A two-dimensional donor with Rashba and Dresselhaus couplings

In effective atomic units, H = ½p² + 2.5σ_xp_y − 1.5σ_yp_x − 1/r, with Pauli matrices σ. The Rashba and Dresselhaus constants are 2 and 0.5, with x along [110]. Enclose E, the second level with J_z = L_z + σ_z/2 ≡ 1/2 mod 2, in the 2D continuum.

Bounds are rounded outwards (lower ones down, upper ones up), and each ε up to which W ≥ 0 is proved is rounded down. Gaps and percentages come from the printed numbers.

Without the attraction, H₀ has the lowest band ½p² − √((2.5p_y)² + (1.5p_x)²). Its minimum is at |p| = 2.5, where the energy is E₀ = −2.5²/2 = −3.125.

Giving 0.105p² to the attraction puts its second level in this sector, n = 3/2, at −(2/9)/0.21. Then the band of H₀ − 0.105p² starts at −2.5²/1.58 = −625/158. Together, E ≥ −5.0139.

To prove E ≥ ε, show that H − ε has at most one negative eigenvalue. For a share t of the kinetic energy, write H − ε = [t(p² + λ²)/2 − 1/r] + W. The bracket is diagonal in the Sturmians, which are Coulomb functions with the common exponent λ and ⟨1/r⟩ = 1. Its entries are tλn − 1, with n = radial nodes + |m| + ½, so only the first few are negative. If W ≥ 0, then W ≥ WP(PWP)⁻¹PW for any projector P (Aronszajn), and with P on a few Sturmians that leaves a finite matrix.

Now P takes all Sturmians with n ≤ N. The upper bound is Rayleigh–Ritz's in the same shells, with its own λ, and both are checked in interval arithmetic.
N | functions | λ | t | lower | upper | gap/binding | seconds, given λ
3/2 | 4 | 3 | 0.16 | −4.5 | −0.2 | 12 | 0.009
5/2 | 9 | 3 | 0.12 | −4.10 | −2.55 | 4.4 | 0.008
9/2 | 25 | 3 | 0.08 | −3.77 | −3.17 | 1.7 | 0.01
13/2 | 49 | 2.5 | 0.074 | −3.63 | −3.37 | 0.74 | 0.01
19/2 | 100 | 2.5 | 0.06 | −3.519 | −3.449 | 0.20 | 0.02
27/2 | 196 | 2.5 | 0.055 | −3.4828 | −3.4740 | 0.025 | 0.04
39/2 | 400 | 2.5 | 0.054 | −3.47779 | −3.47749 | 8.5e-4 | 0.2
49/2 | 625 | 2.5 | 0.054 | −3.477633 | −3.477617 | 4.5e-5 | 0.5
The binding energy obeys 0.352617 ≤ E₀ − E ≤ 0.352633, and relative gaps use its lower end. The earlier lower bound falls short of the best upper one by 436% (shared kinetic energy).

Keeping only the lowest angular momenta, at N = 27/2 and the same λ, with t searched afresh:
max abs(m) | its weight in ψ at N = 49/2 (uncertified) | lower | upper
0 | 0.0254 | −5.2 | −0.2
1 | 0.1569 | −4.46 | −2.53
2 | 0.1773 | −4.08 | −3.00
3 | 0.1850 | −3.87 | −3.19
4 | 0.1674 | −3.75 | −3.30

At N = 27/2 and λ = 2.5, a small t leaves more Sturmians with tλn < 1, and a large t makes W ≥ 0 fail sooner:
t | 1/(tλ) | W ≥ 0 is proved up to ε = | lower
0.006 | 66.7 | −3.1627 | none found
0.01 | 40.0 | −3.1879 | none found
0.03 | 13.3 | −3.3154 | −3.75
0.055 | 7.27 | −3.4788 | −3.4828
0.11 | 3.64 | −3.8550 | −3.856

The best Ritz function's moments (uncertified) are ⟨1/r⟩ ≈ 0.777, ⟨r⟩ ≈ 1.93, ⟨σ_xp_y⟩ ≈ −2.31 and ⟨σ_yp_x⟩ ≈ 0.261.

Other levels, bounded the same way:
sector | level | lower | upper | level − E ≥ | ≤
J_z ≡ 1/2 mod 2 | 1 | −5.48754 | −5.48752 | −2.00993 | −2.00988

Varying a factor on the coupling:
factor | E₀ | binding at least | at most
0.3 | −9/32 | 0.34097 | 0.34098
0.7 | −49/32 | 0.37349 | 0.37350
1 | −3.125 | 0.35261 | 0.35264
1.4 | −6.125 | 0.326 | 0.339
So the binding energy isn't monotonic in it.